He⁺, 0.2 bohr off the centre of a cavity of radius 1: a two-sided bound from Temple's inequality, and the terms that raise the lower bound

An electron moves at distance a from a nucleus A of charge 2, fixed on the z axis at z = −0.1. Its distance from the point B on that axis at z = 0.1 is b, and a hard wall confines it to b ≤ 1. E is the ground-state energy. In atomic units
  H = −∇²/2 + V, with V = −2/a.
The task is to bound E from both sides, without a basis set. Proved bounds are rounded outwards at each step, starting from unrounded values. The window and the final percentages come from the printed energies, and a number after “at most” is rounded up.

The configurations are |a − b| ≤ 0.2 ≤ a + b with b ≤ 1. Let c = (a² + b² − 0.04)/(2ab), the cosine of the angle between the directions to A and B. The lowest state is unique and has no nodes, so it is a function of a and b. With Δ = ∇²,
  |∇a|² = 1, |∇b|² = 1, ∇a·∇b = c, Δa = 2/a, Δb = 2/b.

Let E₁ be the next level among states of this form, or the start of their continuum if there is none. On these states (H − E)(H − E₁) ≥ 0, as no level lies between. For a trial state with mean ⟨H⟩ < E₁ and variance σ² = ⟨H²⟩ − ⟨H⟩², that gives
  ⟨H⟩ − σ²/(E₁ − ⟨H⟩) ≤ E ≤ ⟨H⟩ (Temple's inequality).
E₁ may be replaced by a proved lower bound that is still above ⟨H⟩, but not by a variational estimate, which is too high. So first bound E₁ from below.

Share the kinetic energy between K = −κ∇²/2 − 2/a and L = −η²∇²/2, with κ + η² = 1.
Take K first, without the wall. This is hydrogen-like, with levels −2/(κn²), and among all states with this angular momentum about the axis there is one with n = 1 below those with n = 2. So its two lowest levels are at least K₀ = −2/κ and K₁ = −1/(2κ).
Now take L. The kinetic energy's levels are η²j²/2, where for the two lowest of this symmetry j is the first zero of the Bessel function of order 1/2 (j² > 9.86) or 3/2 (j² > 20.19). So its two lowest levels are at least L₀ = 4.93η² and L₁ = 10.09η².
By Weyl's inequality, E₁ is at least K₁ + L₀ and at least K₀ + L₁. Scan η from 0 to 0.95 in steps of 0.05. Some of the results, including the best, are:
  η | K₁ + L₀ | K₀ + L₁
  0 | −0.50 | −2.00
  0.3 | −0.11 | −1.29
  0.6 | 0.99 | 0.50
  0.9 | 1.36 | −2.36
  0.8 | 1.76 | 0.90
The best is η = 0.8, which proves E₁ ≥ 1.76.

So use E₁ ≥ 1.76. Now take ψ = wP exp(−S), where w = 1 − b² vanishes on the wall. For any function g,
  H(g exp(−S)) = (Wg + ∇S·∇g − Δg/2) exp(−S), with W = V + ΔS/2 − |∇S|²/2.
The variance is the mean square of Hψ/ψ − ⟨H⟩, the deviation of the local energy. Each round shows how much of it lies in a few regions, but chooses its term by scanning a fixed list of 12 terms for P and 2 for S. A constant in a denominator is tried at two values, and the better is used. Terms are ranked by the lower bound that they give. The best term, one of the next four, the one with the lowest ⟨H⟩ and a few drawn at random are shortlisted and optimized more thoroughly, and the best of them is kept. A large variational calculation, which is no part of the proof, is done first to set the regions and the constants, to measure gains and to judge when to stop.
The tables below are only computed. Those of the shortlists use unrounded values, and leave out near-ties with the best. For each state that is kept, P is optimized again after S is rounded, and ⟨H⟩ and σ² are enclosed by quadrature with rigorous error bounds.

Start with S = 1.8a and P = 1.
Then ⟨H⟩ ≈ −0.3452 and σ² ≤ 0.362. Temple's correction is at most 0.362/2.10 ≤ 0.173, which proves −0.519 ≤ E ≤ −0.345.

Round 1. The variance in a few regions, which may overlap, is:
  region | probability | share of σ² | mean deviation there
  a < 0.18 | 9% | 33% | −0.4
  a > 0.73 | 7% | 31% | −0.8
  b > 0.72 | 7% | 39% | −1.1
With all the parameters optimized again for each shortlisted term:
  term | its coefficient | ⟨H⟩ | σ² | lower bound
  a² in P | 0.33 | −0.35107 | 0.0766 | −0.3874
  b²/(1 + a) in P | 0.63 | −0.35798 | 0.0188 | −0.3669
  1/(1 + a) in P | −11 | −0.35112 | 0.0716 | −0.3850
  b² in P | 0.33 | −0.35827 | 0.0152 | −0.3655
  ab⁴ in P | 0.10 | −0.34777 | 0.236 | −0.460
  a²b² in P | 0.13 | −0.34932 | 0.202 | −0.4449
Keep b² in P. Rounded, S = 1.97a and P = 1 + 0.32b².
Then ⟨H⟩ ≈ −0.358277 and σ² ≤ 0.0154. Temple's correction is at most 0.0154/2.11 ≤ 0.00730, which proves −0.36558 ≤ E ≤ −0.35827.

Round 2. The variance in a few regions, which may overlap, is:
  region | probability | share of σ² | mean deviation there
  a < 0.18 | 9% | 38% | 0.08
  a > 0.73 | 8% | 17% | 0.03
  b > 0.72 | 8% | 16% | 0.07
With all the parameters optimized again for each shortlisted term:
  term | its coefficient | ⟨H⟩ | σ² | lower bound
  ab² in P | −0.097 | −0.358433 | 0.00514 | −0.36086
  b²/(0.2 + a) in P | 0.056 | −0.358564 | 0.00302 | −0.35999
  b² in S | 0.13 | −0.358469 | 0.00736 | −0.36194
  a³ in P | −0.066 | −0.358130 | 0.0101 | −0.36288
  ab⁴ in P | −0.035 | −0.358436 | 0.00923 | −0.36279
Keep b²/(0.2 + a) in P. Rounded, S = 1.96a and P = 1 + 0.266b² + 0.056b²/(0.2 + a).
Then ⟨H⟩ ≈ −0.358563 and σ² ≤ 0.00303. Temple's correction is at most 0.00303/2.11 ≤ 0.00144, which proves −0.36001 ≤ E ≤ −0.35856.

Round 3. The variance in a few regions, which may overlap, is:
  region | probability | share of σ² | mean deviation there
  a < 0.18 | 9% | 15% | −0.012
  a > 0.73 | 8% | 28% | −0.01
  b > 0.72 | 8% | 26% | 0.011
With all the parameters optimized again for each shortlisted term:
  term | its coefficient | ⟨H⟩ | σ² | lower bound
  a³b² in P | −0.010 | −0.358560 | 0.00265 | −0.35981
  ab² in P | −0.039 | −0.358543 | 0.00240 | −0.35968
  b²/(1 + a) in P | 0.18 | −0.358525 | 0.00231 | −0.35962
  b² in S | 0.053 | −0.358565 | 0.00250 | −0.35975
  a²b² in P | −0.017 | −0.358554 | 0.00253 | −0.35975
  b⁴ in P | −0.017 | −0.358566 | 0.00250 | −0.35974
  ab⁴ in P | −0.012 | −0.358566 | 0.00255 | −0.35977
Keep b²/(1 + a) in P, although ab⁴ in P gives a lower ⟨H⟩. Rounded, S = 1.97a and P = 1 + 0.22b² + 0.03b²/(0.2 + a) + 0.16b²/(1 + a).
Then ⟨H⟩ ≈ −0.358535 and σ² ≤ 0.00235. Temple's correction is at most 0.00235/2.11 ≤ 0.00112, which proves −0.35966 ≤ E ≤ −0.35853.
In one more round, the best term closes less than a fifth of the gap from the last table's best bound to the large calculation's E, so stop here.

The best of these bounds are −0.35966 ≤ E ≤ −0.35856. The window is 0.0011 wide. The large variational calculation gives E ≈ −0.35872 and E₁ ≤ 6.15 (computed). So 85% of the window lies below E, and a better bound on E₁ could cut Temple's correction by at most 68%.